Exactly solvable pieces for the spin-1 Heisenberg model on the pendant-spin hexaboride net, J = (2/3, 1/2, 1)

Spins 1 sit on the infinite hexaboride net with one extra site hanging from every site. Its 3D cell has twelve sites (A1 to A6, B1 to B6), and A5(1,0,0) is A5 shifted by (1,0,0) cells. Each cell's 21 bonds form three symmetry classes:
class 1, J₁ = 2/3: A1–A2, A1–A3, A1–A4, A1–A6, A2–A3, A2–A4, A2–A5, A3–A5, A3–A6, A4–A5, A4–A6, A5–A6 (making octahedra)
class 2, J₂ = 1/2: A1–A5(1,0,0), A2–A6(0,−1,0), A3–A4(0,0,−1) (making dimers)
class 3, J₃ = 1: A1–B1, A2–B2, A3–B6, A4–B5, A5–B4, A6–B3 (to the pendant sites, making dimers)
H = Σ J Sᵢ·Sⱼ counts each bond once, with ħ = 1. Bound the ground-state energy per site, e.

Decimal bounds are rounded outwards (lower ones down, upper ones up). Gaps and percentages come from the printed numbers.

Let cₖ be the mean of ⟨S·S⟩ over class k. The classes have 1, 1/4 and 1/2 bonds per site, so e = (2/3)c₁ + (1/8)c₂ + (1/2)c₃. An operator inequality on a small piece, averaged over its symmetry copies, constrains c₁, c₂ and c₃ in any state. Minimizing e under such constraints gives a lower bound. A piece's sites are numbered as listed, and a sum of spins shares its letter with its quantum number.

Single bonds allow −2 ≤ c₁, c₂, c₃ ≤ 1, so e ≥ −31/12, with the optimum c = (−2, −2, −2).

Stars.
(a) On the two-arm star {A1, B1, A5(1,0,0)}, K = S₂+S₃ and T = S₁+K give S₁·K = (1/2)T(T+1) − (1/2)K(K+1) − 1, with minimum −3 at (K, T) = (2, 1) (next −2 at (1, 0), then −1 at (1, 1) and (2, 2)). Its bonds 1–3 (class 2) and 1–2 (class 3) give c₂ + c₃ ≥ −3, which the last optimum's −4 violates.
(b) The two-arm star {A1, A2, B1} has the levels of (a). Its bonds 1–2 (class 1) and 1–3 (class 3) give c₁ + c₃ ≥ −3, which the last optimum's −4 violates.
(c) On the three-arm star {A1, A2, A3, B1}, K = S₂+S₃+S₄ and T = S₁+K give S₁·K = (1/2)T(T+1) − (1/2)K(K+1) − 1, with minimum −4 at (K, T) = (3, 2) (next −3 at (2, 1), then −2 at (1, 0)). Its bonds 1–2, 1–3 (class 1) and 1–4 (class 3) give 2c₁ + c₃ ≥ −4, which the last optimum's −6 violates.
By (a), (b) and (c), e = (1/8)(c₂ + c₃) + (1/12)(c₁ + c₃) + (7/24)(2c₁ + c₃) ≥ −3/8 − 1/4 − 7/6 = −43/24, now at c = (−1, −1, −2).

Simplices.
(d) On the triangle {A1, A2, A4}, T = S₁+S₂+S₃ gives S₁·S₂ + S₁·S₃ + S₂·S₃ = (1/2)T(T+1) − 3, with minimum −3 at T = 0 (next −2 at 1, then 0 at 2). Its three bonds of class 1 give 3c₁ ≥ −3, which the last optimum's −3 just meets.
They gain nothing, as c = (−1, −1, −2) still satisfies the one inequality kept for these pieces.

Complete multipartite pieces gain nothing, as c = (−1, −1, −2) still satisfies the one inequality kept for these pieces: 8c₁ ≥ −10, from equal weights on the complete bipartite graph of 2 + 4 sites {A1, A5, A2, A3, A4, A6}.

Pieces with weighted inner bonds.
(e) On the 6-site piece {A1, B1, A2, A6, A3, A4}, K = S₃+S₄, L = S₅+S₆, M = K+L, N = S₂+M and T = S₁+N give 3S₁·N + K·L = (3/2)T(T+1) − (3/2)N(N+1) + (1/2)M(M+1) − (1/2)L(L+1) − (1/2)K(K+1) − 3, with minimum −15 at (K, L, M, N, T) = (2, 2, 2, 3, 2) and (2, 2, 3, 4, 3) (next −14 at (2, 2, 1, 2, 1) and (2, 2, 4, 5, 4)). Its bonds 1–3, 1–4, 1–5, 1–6, 3–5, 3–6, 4–5, 4–6 (class 1) and 1–2 (class 3), counted with their weights, give 16c₁ + 3c₃ ≥ −15, which the last optimum's −22 violates.
By c₃ ≥ −2, (a) and (e), e = (1/4)c₃ + (1/8)(c₂ + c₃) + (1/24)(16c₁ + 3c₃) ≥ −1/2 − 3/8 − 5/8 = −3/2, now at c = (−9/16, −1, −2).

Trial states give upper bounds.
Point the spins in a plane, with A1 at 0°, A2 at 120°, A3 at 240°, A4 at 240°, A5 at 0°, A6 at 120°, B1 at 180°, B2 at 300°, B3 at 300°, B4 at 180°, B5 at 60°, B6 at 60°, and turn them by 180°, 180° and 180° per cell along the three axes. Then c₁ = cos 120°, c₂ = cos 180° and c₃ = cos 180°, so e ≤ −23/24 < −0.9583.
Put A3, A4, A6, B1, B2 and B4 down and A1, A2, A5, B3, B5 and B6 up, reversing with each step along the first or third axis. Then 8 of 12, 3 of 3 and 6 of 6 bonds are antiparallel, so c = (−1/3, −1, −1) and e ≤ −61/72 < −0.8472.
On each antiparallel bond of class 3, with i up and j down, now apply exp(−2iθ SˣᵢSʸⱼ), and write s = sin θ, u = cos θ. These gates commute, and a partner of spin S shortens a site's mean spin by u^(2S). Summing 2S over a site's partners gives m = 2. With g = uᵐ⁻¹, a gated bond's ⟨S·S⟩ is multiplied by gᵢgⱼ + s(gᵢ + gⱼ), and any other's by u^(2S) for each partner that its ends don't share:
  c₁ = −(1/3)u⁴
  c₂ = −u⁴
  c₃ = −u² − 2su
At s = 0.36, c ≈ (−0.25253, −0.75760, −1.54213) and e ≤ −1.0341.
Or isolate the bonds {A1, B1}, {A2, B2}, {A3, B6}, {A4, B5}, {A5, B4} and {A6, B3}, repeated in every cell. Rotation-averaged ground states make all other bonds vanish. So e ≤ (−6 × 2)/12 = −1.

Each row keeps the pieces above it, except in the last column. Gaps run from the exact fractions above to the −1.0341 of the gated state, relative to its magnitude.
pieces added | inequalities kept for these pieces (the strongest for each left side) | e ≥ | gap | e ≥ from these and single bonds
single bonds | 6 | −2.5834 | 150% | −2.5834
stars | 13 | −1.7917 | 73% | −1.7917
simplices | 1 | −1.7917 | 73% | −1.9167
complete multipartite pieces | 1 | −1.7917 | 73% | −2.0834
pieces with weighted inner bonds | 48 | −1.5000 | 45% | −1.5000
The last column also rests on:
  16c₁ + 3c₂ + 3c₃ ≥ −18, from weights 3 (1–2, 1–3, 1–4, 1–5, 1–6, 1–7) and 1 (4–6, 4–7, 5–6, 5–7) on the 7-site piece {A1, B1, A5(1,0,0), A2, A6, A3, A4}
  for simplices, e = (1/8)c₂ + (1/2)c₃ + (2/9)(3c₁) ≥ −1/4 − 1 − 2/3 = −23/12
  for complete multipartite pieces, e = (1/8)c₂ + (1/2)c₃ + (1/12)(8c₁) ≥ −1/4 − 1 − 5/6 = −25/12
  for pieces with weighted inner bonds, e = (3/8)c₃ + (1/24)(16c₁ + 3c₂ + 3c₃) ≥ −3/4 − 3/4 = −3/2
Of the inequalities kept in all rows together, 56 aren't printed above, as no bound in the table needs them.

So −1.5000 ≤ e ≤ −1.0341. The gated state leaves slack 0.4579 in c₃ ≥ −2, 0.7003 in (a) and 6.3331 in (e). Multiplied by 1/4, 1/8 and 1/24, that is 24.6%, 18.8% and 56.6% of the gap of 0.4659. With e ≤ −1.0341, single bonds and the lettered inequalities force −0.858 ≤ c₁ ≤ 0.137; c₃ ≤ −0.424.